Stability against breakup of an exciton on a neutral donor with hole mass 50 and electron mass 1

Four point charges move in continuous three-dimensional space, with H = Σ pᵢ²/2mᵢ + Σᵢ<ⱼ qᵢqⱼ/rᵢⱼ and ħ = 1. Particles 1 to 4 have charges +1, +1, −1, −1 and masses ∞, 50, 1, 1. E is the bottom of the spectrum, with identical particles symmetric in space. Labels such as 13 name groups of particles. Is there a bound state, and by how much?

All bounds are rounded outwards (lower ones down, upper ones up), with T and the required −V rounded up. Percentages come from the printed numbers and, except the first trial function's, are rounded down.

By the HVZ theorem the continuum starts at the lowest breakup into two fragments. A trial energy proves binding only against lower bounds on those. A fragment with no attraction counts as 0, and a pair with attraction −g/r and ν = 1/mᵢ + 1/mⱼ has −g²/(2ν). Triples are bounded below by a verified local energy (Barta) or by their pairs. Upper bounds come from Gaussians or from their own breakups. Rounded outwards:
13, 14: g = 1, ν = 1, energy −0.5
23, 24: g = 1, ν = 1.02, energy [−0.49020, −0.49019]
123, 124: [−0.57779, −0.57655], at least 15% below its pair 13
134: [−0.53050, −0.52774], at least 5.5% below its pair 13
234: [−0.52023, −0.51679], at least 5.4% below its pair 23

The breakups, up to symmetry, are:
fragments | their charges | energy
13 + 24 | 0, 0 | [−0.99020, −0.99019]
123 + 4 | +1, −1 | [−0.57779, −0.57655]
134 + 2 | −1, +1 | [−0.53050, −0.52774]
234 + 1 | −1, +1 | [−0.52023, −0.51679]
12 + 34 | +2, −2 | 0
The lowest is 13 + 24.

A first trial function is exp(−Σ aᵢⱼrᵢⱼ²), with a₁₃ = a₁₄ = 0.12, a₂₃ = a₂₄ = 0.12 and the rest zero. Its kinetic energy is (3/2)Σaν ≈ (3/2)(2 × 0.12 × 1 + 2 × 0.12 × 1.02) ≈ 0.727. Each ⟨1/r⟩ is √(8/(πΩ)), where Ω is the pair's resistance in a network of conductances aᵢⱼ: Ω₁₂ = 8.333, Ω₁₃ = Ω₁₄ = 6.250, Ω₂₃ = Ω₂₄ = 6.250, Ω₃₄ = 8.333. The potential energy is 0.5528 − 2 × 0.6383 − 2 × 0.6383 + 0.5528 ≈ −1.448. The total, about −0.721, is 27% short of −0.99020.

Sums of such Gaussians, symmetrized and with every aᵢⱼ locally optimized as a random search adds terms, under a growing cap on their widths, give in ball arithmetic the upper bounds U. Margins are relative, and rounded down.
Gaussians | U | margin below −0.99020 | seconds
1 | −0.864 | −12.8% | 0.02
3 | −0.998 | 0.787% | 0.07
8 | −1.094 | 10.4% | 0.4
20 | −1.11764 | 12.8% | 1
60 | −1.12387 | 13.4% | 2.4
200 | −1.12456 | 13.5% | 10

U first passes −0.99020 with three Gaussians. The system is bound, by at least 0.134. A separate comparison with the clamped-nuclei curve of H₂ gives E ≥ −1.1338, so the binding energy is at most 0.144.

In the last trial state (⟨1/r⟩ is rounded so as to raise the energy, and ⟨r⟩ is uncertified):
pairs | qᵢqⱼ | ⟨1/r⟩ | ⟨r⟩ | ⟨r⟩ of the pair alone
12 | +1 | 0.65209 | 1.62 | –
13, 14 | −1 | 0.86996 | 1.66 | 1.50
23, 24 | −1 | 0.85625 | 1.68 | 1.53
34 | +1 | 0.55122 | 2.32 | –
Its potential energy is thus V ≤ −2.2491, and its kinetic energy is found to be T ≤ 1.3953/m₂ + 0.54834/m₃ + 0.54834/m₄. For other masses the same state, best dilated, gives E ≤ −V²/(4T). That proves binding if it's below each breakup whose fragments don't have opposite charges, since a 1/r tail binds any that do. For example:
change | T | E ≤ | those breakups ≥ | verdict
m₂ × 0.5 | 1.1525 | −1.0972 | −0.9808 (13 + 24) | bound
m₂ × 0.9 | 1.1277 | −1.1214 | −0.9892 (13 + 24) | bound
m₂ × 1.1 | 1.1221 | −1.1270 | −0.9911 (13 + 24) | bound
m₂ × 2 | 1.1107 | −1.1385 | −0.9951 (13 + 24) | bound
m₃ × 0.5 | 1.6730 | −0.7558 | −0.7476 (14 + 23) | bound
m₃ × 0.9 | 1.1856 | −1.0666 | −0.9421 (14 + 23) | bound
m₃ × 1.1 | 1.0748 | −1.1766 | −1.0402 (13 + 24) | bound
m₃ × 2 | 0.85042 | −1.4870 | −1.4902 (13 + 24) | undecided
m₃ and m₄ × 0.5 | 2.2213 | −0.5693 | −0.4976 (13 + 24) | bound
m₃ and m₄ × 0.9 | 1.2465 | −1.0145 | −0.8921 (13 + 24) | bound
m₃ and m₄ × 1.1 | 1.0249 | −1.2338 | −1.0882 (13 + 24) | bound
m₃ and m₄ × 2 | 0.57625 | −2.1945 | −1.9616 (13 + 24) | bound
At the original masses it's enough that −V ≥ 2.1106 > √(4 × 1.1246 × 0.99020). The repulsions add up to at most 1.204 and can only raise thresholds, so they could all be 11% stronger.